Anharmonic zero-point energy of the methyl anion

In dimensionless normal coordinates q ∈ ℝ⁶, without rotational and Coriolis terms, model the methyl anion (SMILES [CH3-]) by H = Σωᵢ(pᵢ² + qᵢ²)/2 + V₃ + V₄ + 2Σqᵢ⁶, with pᵢ = −i∂ᵢ. In cm⁻¹, ω₁ = 2886 (C–H stretch), ω₂ = 2886 (C–H stretch), ω₃ = 2835 (C–H stretch), ω₄ = 1433 (bend), ω₅ = 1433 (bend) and ω₆ = 996 (bend), and

V₃ = −140q₁³ − 574(q₁²q₃ + q₂²q₃) + 134(q₁²q₆ + q₂²q₆) + 419q₁q₂² − 142q₁q₂q₅ − 107q₂q₄q₅ − 186q₃³ + 83q₃²q₆ + 71(q₃q₄² + q₃q₅²) + 179q₃q₆² − 76q₆³,
V₄ = 25(q₁⁴ + q₂⁴) + 46q₁³q₃ + 51q₁²q₂² + 95(q₁²q₃² + q₂²q₃²) − 23(q₁²q₄² + q₂²q₅²) − 58(q₁²q₅² + q₂²q₄²) − 60(q₁²q₆² + q₂²q₆²) − 138q₁q₂²q₃ + 14q₃⁴ − 34(q₃²q₄² + q₃²q₅²) − 50q₃²q₆² + 0.91(q₄⁴ + q₅⁴).

These are the leading terms, rounded, of a fit to B3LYP/def2-TZVPPD gradients (dropping the other terms can break the symmetry), and the sextic wall is added by hand. Bound the lowest eigenvalue E. All claims are about this model, not about experiment.

Bounds, including any figure marked "at least", are rounded outwards (lower ones down, upper ones up), and the threshold for t is rounded up. Widths and percentages come from the printed numbers.

The wall is needed. Without it, the potential along q = t(1, 0, 0, 0, 0, −1) is 1941t² − 198t³ − 35t⁴, negative beyond t = 5.14, so a wave packet moved out there has arbitrarily low energy.

The harmonic ground state has energy 6234.5, plus ¾(50 + 14 + 1.82) + ¼(51 + 190 − 46 − 116 − 120 − 68 − 50) = 9.615 from V₄ and 22.5 from the wall. So E ≤ 6266.615. At second order, V₃'s mean slopes lower this by 0.5²/5772 + 692.5²/5670 + 61.5²/1992 = 86.5, and its three-quantum states by 34.7 (9.6 from q₁²q₃). The result, 6145.4, is no bound.

For polynomials Wᵢ(q), ‖(∂ᵢ + Wᵢ)ψ‖² ≥ 0 says that pᵢ² ≥ ∂ᵢWᵢ − Wᵢ². So E ≥ L if the potential plus Σωᵢ(∂ᵢWᵢ − Wᵢ²)/2 − L is a sum of squares. A semidefinite program finds W and Gram matrices of sizes 50 and 34, which are then made exact and checked. The slack is the distance from L to the best upper bound, 6150.90, relative to the 116 by which the harmonic state lies above that.

terms in Wᵢ | coefficients | L | slack | time
linear | 24 | 3652.6 | 2150% | 1.4 s
linear, and qᵢ², qᵢ³ | 34 | 5003.8 | 989% | 0.97 s
any quadratic (without qᵢ³) | 92 | 5393.3 | 653% | 1.1 s
cubic in qᵢ and one other mode | 132 | 6051.9 | 85% | 1.4 s
any cubic | 268 | 6123.5 | 24% | 3.4 s

Ritz's method gives E ≤ 6183.00 with up to 2 quanta (28 states), 6151.54 with up to 4 quanta (210 states), 6150.98 with up to 6 quanta (924 states) and 6150.90 with up to 10 quanta (8008 states).

The last certificate's largest terms are

W₁ ≈ 0.99q₁ − 0.136q₁q₃ − 0.047q₁² + 0.036q₂²
W₂ ≈ 0.994q₂ − 0.137q₂q₃ + 0.105q₁q₂ + 0.028q₂q₆
W₃ ≈ 0.99q₃ − 0.178 − 0.063q₃² − 0.057q₂²
W₄ ≈ 0.996q₄ + 0.031q₃q₄ − 0.027q₂²q₄ − 0.014q₁²q₄
W₅ ≈ 0.992q₅ − 0.033q₁q₂ + 0.03q₃q₅ − 0.029q₁²q₅
W₆ ≈ 0.968q₆ − 0.08q₆² + 0.073q₃q₆ + 0.063q₃²

To first order, −574q₁²q₃ calls for 2·(−574)/8607 = −0.13 as the coefficient of q₁q₃ in W₁; the optimum has −0.14. The dual program is a relaxation: it minimizes the energy over moments of q that obey just these inequalities. The next table gives the fall in L when one Wᵢ alone is kept linear, and uncertified moments for linear W / cubic W / the best Ritz state.

mode | loss | ⟨q⟩ | ⟨q²⟩ | ⟨q⁴⟩
1 (2886) | 180 | −0.016 / 6×10⁻⁵ / −0.0004 | 0.946 / 0.529 / 0.520 | 12.41 / 0.75 / 0.81
2 (2886) | 240 | 0 | 1.031 / 0.527 / 0.520 | 15.30 / 0.74 / 0.81
3 (2835) | 120 | 0.140 / 0.248 / 0.241 | 0.862 / 0.590 / 0.575 | 8.10 / 0.95 / 1.01
4 (1433) | 3.1 | −0.002 / −3×10⁻⁵ / −0.0001 | 0.847 / 0.512 / 0.508 | 10.14 / 0.79 / 0.77
5 (1433) | 3.3 | 0 | 0.906 / 0.513 / 0.508 | 11.89 / 0.79 / 0.77
6 (996) | 74 | −0.309 / −0.077 / −0.076 | 1.381 / 0.529 / 0.522 | 16.61 / 0.85 / 0.81

Of the first row's slack, the second row (one-mode terms) removes 54%, and the fourth (those and pairs of modes) 96%. For this model of the methyl anion, 6123.5 ≤ E ≤ 6150.90, a width of 0.45% of E. The harmonic value 6234.5 is too high by at least 83, and the second-order one is not excluded. With the wall raised from 2, the same methods give [6160, 6200] (width 40) at 6 and [6261, 6340] (width 79) at 20.

Gaps and ratios use the printed bounds unless stated. Intermediate decimals and uncertified values are each rounded from full precision. The final lower bound is the row 'any cubic', and needs its whole certificate, not just the terms printed.